Is there a gap in a chain of 4 species with biased exchange?

Each site of an infinite chain has the states |0⟩, |1⟩, |2⟩, |3⟩, and H = Σhᵢ, where hᵢ acts on 2 consecutive sites as P₁ + 3P₂ + 2P₃ + 3P₄ + (1/2)P₅, with orthogonal projectors on
P₁: |01⟩ − 2|10⟩
P₂: |03⟩ − 4|30⟩
P₃: |13⟩ − 2|31⟩
P₄: |23⟩ − 2|32⟩
P₅: the span of |11⟩, |22⟩
Bound Δ, the infimum of the positive spectrum over all finite defects and domain walls between zero-energy states.

All bounds are rounded outwards (lower ones down, upper ones up). The percentage width comes from the printed bounds, as does the percentage after “at least”, which is rounded down.

The moves conserve the counts N(1), N(2) and N(3). Up to period 3, the repeating patterns on which no term acts are 0, 3, 02, 12 and 002.

Upper bounds. H maps a finite defect in such patterns only to other shapes and positions of it, and any positive level among these is at least Δ (z is the Bloch phase per step, tried at ±1). A search of hundreds of defects for low levels gave these examples:
- …000 3 000… only hops, in steps of 1. On it 17H = 51 − 12z − 12z⁻¹. At z = 1 this is 27/17.
- …333 1 333… only hops, in steps of 1. On it 5H = 10 − 4z − 4z⁻¹. At z = 1 this is 2/5.
- …000 1 000… only hops, in steps of 1. On it 5H = 5 − 2z − 2z⁻¹. At z = 1 this is 1/5.

On 3 sites, h₁+h₂ splits the strings on which it acts into connected classes. Those with the lowest nonzero levels are:
001 010 100: [[1,−2,0], [−2,5,−2], [0,−2,4]]/5, eigenvalues 0, 3/5, 7/5
011 101 110: [[7,−4,0], [−4,10,−4], [0,−4,13]]/10, characteristic polynomial (x − 1)(100x² − 200x + 59), eigenvalues (10 − √41)/10, 1, (10 + √41)/10
012 102 (and 1 more with this spectrum): [[1,−2], [−2,4]]/5, eigenvalues 0, 1
013 031 103 130 301 310: [[51,−68,−34,0,0,0], [−68,151,0,0,−60,0], [−34,0,83,−60,0,0], [0,0,−60,274,0,−68], [0,−60,0,0,257,−34], [0,0,0,−68,−34,204]]/85, characteristic polynomial x(425x² − 1275x + 786)(425x³ − 3825x² + 10911x − 9591), eigenvalues 0, 0.867, 1.71, 2.13, 3.38, …
022 (and 5 more with this spectrum): 1/2
111 (and 1 more with this spectrum): 1
113 131 311: [[9,−8,0], [−8,20,−8], [0,−8,21]]/10, characteristic polynomial 100x³ − 500x² + 661x − 186, eigenvalues 0.385, 1.61, 3.01
133 313 331: [[2,−4,0], [−4,10,−4], [0,−4,8]]/5, eigenvalues 0, 6/5, 14/5
223 232 322: [[11,−12,0], [−12,30,−12], [0,−12,29]]/10, characteristic polynomial 100x³ − 700x² + 1231x − 381, eigenvalues 0.392, 2.21, 4.40

A short certificate, checked exactly, is M = {h₁,h₂} + ΣᵢΣ_P aᵢ(P) g(P) Pᵢ ≥ 0, where h = Σg(P) P:
projector | g | a₁, a₂ | g − Σa
P₁ | 1 | 0.5, 0.33 | 0.17
P₂ | 3 | 0.6, 2.23 | 0.17
P₃ | 2 | 0.5, 1.33 | 0.17
P₄ | 3 | 0.8, 2.03 | 0.17
P₅ | 1/2 | 0.15, 0.18 | 0.17
The anticommutators have total weight 1 at distance 1, as in H², and farther terms commute and have products ≥ 0. So the translates of M add up to at most H² − 0.17H, and Δ ≥ 0.17.

Lower bounds. Let εₘ be the least nonzero level of m consecutive terms with open ends. Terms more than 1 apart commute, so their products are ≥ 0, and ‖h‖ ≤ 3. Squaring the block and adding its translates, as Knabe did, then gives Δ ≥ (mεₘ − 3)/(m − 1), which no length below makes positive. More flexibly, a semidefinite program makes Σᵢⱼhᵢhⱼ/(m − |i − j|) − γΣhᵢ/m + Y⊗1 − 1⊗Y ≥ 0 on the block, where Y acts on the excited states of m − 1 terms, within each class of strings that they connect. Over all translates Y cancels and only distant products are missing, so H² ≥ γH and Δ ≥ γ.
m | largest matrix | εₘ ≥ | in the class of | unknowns in Y | γ | seconds
2 | 6 | 0.3596 | 011 | 6 | 0.184 | 0.08
3 | 12 | 0.2936 | 0113 | 70 | 0.1945 | 0.3
4 | 30 | 0.2570 | 00113 | 626 | 0.1964 | 1
5 | 90 | 0.2387 | 000113 | – | not run | 0.5
6 | 210 | 0.2262 | 0001133 | – | not run | 2

What mattered at m = 4. Each version of that inequality is limited by a worst block state (uncertified), whose products at distance 0, 1, … add up to about the best γ, in units of its energy. With Y = 0 it has 10, 28, 35, 27% of its energy on successive terms, whereas Y forces equal shares.
version | % of its energy in the leading parts of h | products by distance | γ
Y = 0 | P₁: 60, P₅: 40 | 0.800, −0.693, 0.0001, ≈0 | 0.107
no products beyond distance 1 | P₁: 50, P₅: 44, P₃: 6, the rest: <1 | 0.840, −0.650 | 0.1906
full | P₁: 64, P₅: 32, P₃: 4, the rest: <1 | 0.877, −0.683, 0.002, 0.0003 | 0.1964

So 0.1964 ≤ Δ ≤ 1/5, a width of 1.8% of the upper bound. The level ε₆ exceeds Δ by at least 13%.